Ground state of a quantum graph with one independent loop and seven Dirichlet ends

The wires are AB, BC, CD, CE, DF, DG, FH, GI, HJ, HK, IK, BO, FO, GO, IO, JO, JO, KO of length 1. On each, the Hamiltonian is −d²/dx². At an end marked O, ψ = 0. At the vertices A to K, ψ is continuous and its outgoing slopes add up to zero. Bound the lowest level λ₁.

Bounds are rounded outwards (lower ones down, upper ones up), and the tabulated energies are rounded up. Gaps come from the printed bounds.

The total length is 18, and cutting AB or CE would isolate a part from O, so rearrangement onto an interval with one free end gives λ₁ ≥ π²/1296 ≥ 0.00761.

The torsion function w solves −w″ = 1. Its vertex values, named after the vertices, obey Σ(own − neighbour's)/ℓ = Σℓ/2, summed over a vertex's wires, of lengths ℓ:

2A − 2B = 1
−2A + 6B − 2C = 3
−2B + 6C − 2D − 2E = 3
−2C + 6D − 2F − 2G = 3
−2C + 2E = 1
−2D + 6F − 2H = 3
−2D + 6G − 2I = 3
−2F + 6H − 2J − 2K = 3
−2G + 6I − 2K = 3
−2H + 6J = 3
−2H − 2I + 6K = 3

So (A, B, C, D, E, F, G, H, I, J, K) = (701, 606, 832, 678, 927, 474, 443, 459, 366, 248, 370)/190.

wire | ℓ | w, with x from the first end | maximum | ∫w | ∫w²
AB | 1 | 701/190 − x²/2 | 3.689 at A | 3.523 | 12.4324
BC | 1 | 303/95 + 321x/190 − x²/2 | 4.379 at C | 3.868 | 15.0772
CD | 1 | 416/95 − 59x/190 − x²/2 | 4.379 at C | 4.057 | 16.5155
CE | 1 | 416/95 + x − x²/2 | 4.879 at E | 4.712 | 22.2278
DF | 1 | 339/95 − 109x/190 − x²/2 | 3.568 at D | 3.115 | 9.8001
DG | 1 | 339/95 − 14x/19 − x²/2 | 3.568 at D | 91/30 | 9.3300
FH | 1 | 237/95 + 8x/19 − x²/2 | 2.583 at x = 8/19 | 2.539 | 6.4464
GI | 1 | 443/190 + 9x/95 − x²/2 | 2.336 at x = 9/95 | 2.212 | 4.9093
HJ | 1 | 459/190 − 58x/95 − x²/2 | 2.416 at H | 1.944 | 3.8828
HK | 1 | 459/190 + 3x/95 − x²/2 | 2.416 at x = 3/95 | 2.265 | 5.1495
IK | 1 | 183/95 + 99x/190 − x²/2 | 2.062 at x = 99/190 | 2.020 | 4.0825
BO | 1 | 303/95 − 511x/190 − x²/2 | 3.189 at B | 1.678 | 3.6650
FO | 1 | 237/95 − 379x/190 − x²/2 | 2.495 at F | 1.331 | 2.2908
GO | 1 | 443/190 − 174x/95 − x²/2 | 2.332 at G | 1.249 | 2.0147
IO | 1 | 183/95 − 271x/190 − x²/2 | 1.926 at I | 1.046 | 1.4058
JO | 1 | 124/95 − 153x/190 − x²/2 | 1.305 at J | 0.736 | 0.6850
JO | 1 | 124/95 − 153x/190 − x²/2 | 1.305 at J | 0.736 | 0.6850
KO | 1 | 37/19 − 55x/38 − x²/2 | 37/19 at K | 1.057 | 1.4347

For a positive function, the least value of −w″/w is a lower bound (Barta), so λ₁ ≥ 1/max w ≥ 0.2049. As a trial state, w gives λ₁ ≤ ∫w/∫w² ≈ 41.121/122.03, at most 0.3370.

A bound on λ₂ comes from the trace of the Green function. Between vertices it is the inverse R of the conductance matrix, and 570R has the lower triangle

A: 991
B: 421 421
C: 272 272 544
D: 123 123 246 369
E: 272 272 544 246 1114
F: 49 49 98 147 98 281
G: 48 48 96 144 96 62 274
H: 24 24 48 72 48 126 42 306
I: 21 21 42 63 42 39 108 54 261
J: 8 8 16 24 16 42 14 102 18 224
K: 15 15 30 45 30 55 50 120 105 40 265

Setting ψ = 0 at all vertices lowers no level, and reduces Σ1/λₙ by T = Σℓ(Rᵤᵤ + Rᵤᵥ + Rᵥᵥ)/3 = (1833 + 1237 + 1159 + 2202 + 797 + 787 + 713 + 643 + 632 + 691 + 631 + 421 + 281 + 274 + 261 + 224 + 224 + 265)/1710 = 295/38. It leaves the lowest levels π² and π². So 1/λ₁ ≤ T + 1/π², or λ₁ ≥ 0.1271, and 1/λ₂ ≤ T + 2/π² − 1/0.3370, or λ₂ ≥ 0.2. That fails to clear 0.3370.

Grounding one more vertex (ψ = 0 there) gives a lowest level of at most λ₂. The new torsion function peaks at 3.866 for A, 2.818 for B, 2.04498 for C, 5/2 for D, 2.498 for E, 4.009 for F, 4.062 for G, 9/2 for H, 4.569 for I, 67/14 for J and 4.658 for K. With C grounded it has A = 3/2, B = 1, D = 27/17, E = 1/2, F = 29/17, G = 53/34, H = 69/34, I = 27/17, J = 20/17, K = 29/17 and peaks on FH and on HK, so Barta gives λ₂ ≥ 0.489.

With more digits, the energy of w is 41.121053/122.03449 ≈ 0.3369626, and its variance is 18/122.03449 − 0.3369626² ≈ 0.0339555. Temple's bound is 0.3369626 − 0.0339555/(0.489 − 0.3369626), so λ₁ ≥ 0.1136, no better than Barta's 0.2049. Each further step solves −v″ = w and replaces w by v. The table gives its energy and variance, and Temple's bound both with λ₂ ≥ 0.489 and with λ₂ ≥ 0.683, which an exact count of levels proves.

step | upper | variance | lower, with 0.489 | with 0.683 | smaller gap/upper | time so far
1 | 0.3370 | 0.033956 | 0.1136 | 0.2388 | 29% | <1 ms
2 | 0.30891 | 0.00244 | 0.2953 | 0.3023 | 2.1% | 3 ms
3 | 0.3041 | 0.000444 | 0.3016 | 0.3029 | 0.39% | 6 ms
4 | 0.30317 | 8.5×10⁻⁵ | 0.30271 | 0.30294 | 0.076% | 9 ms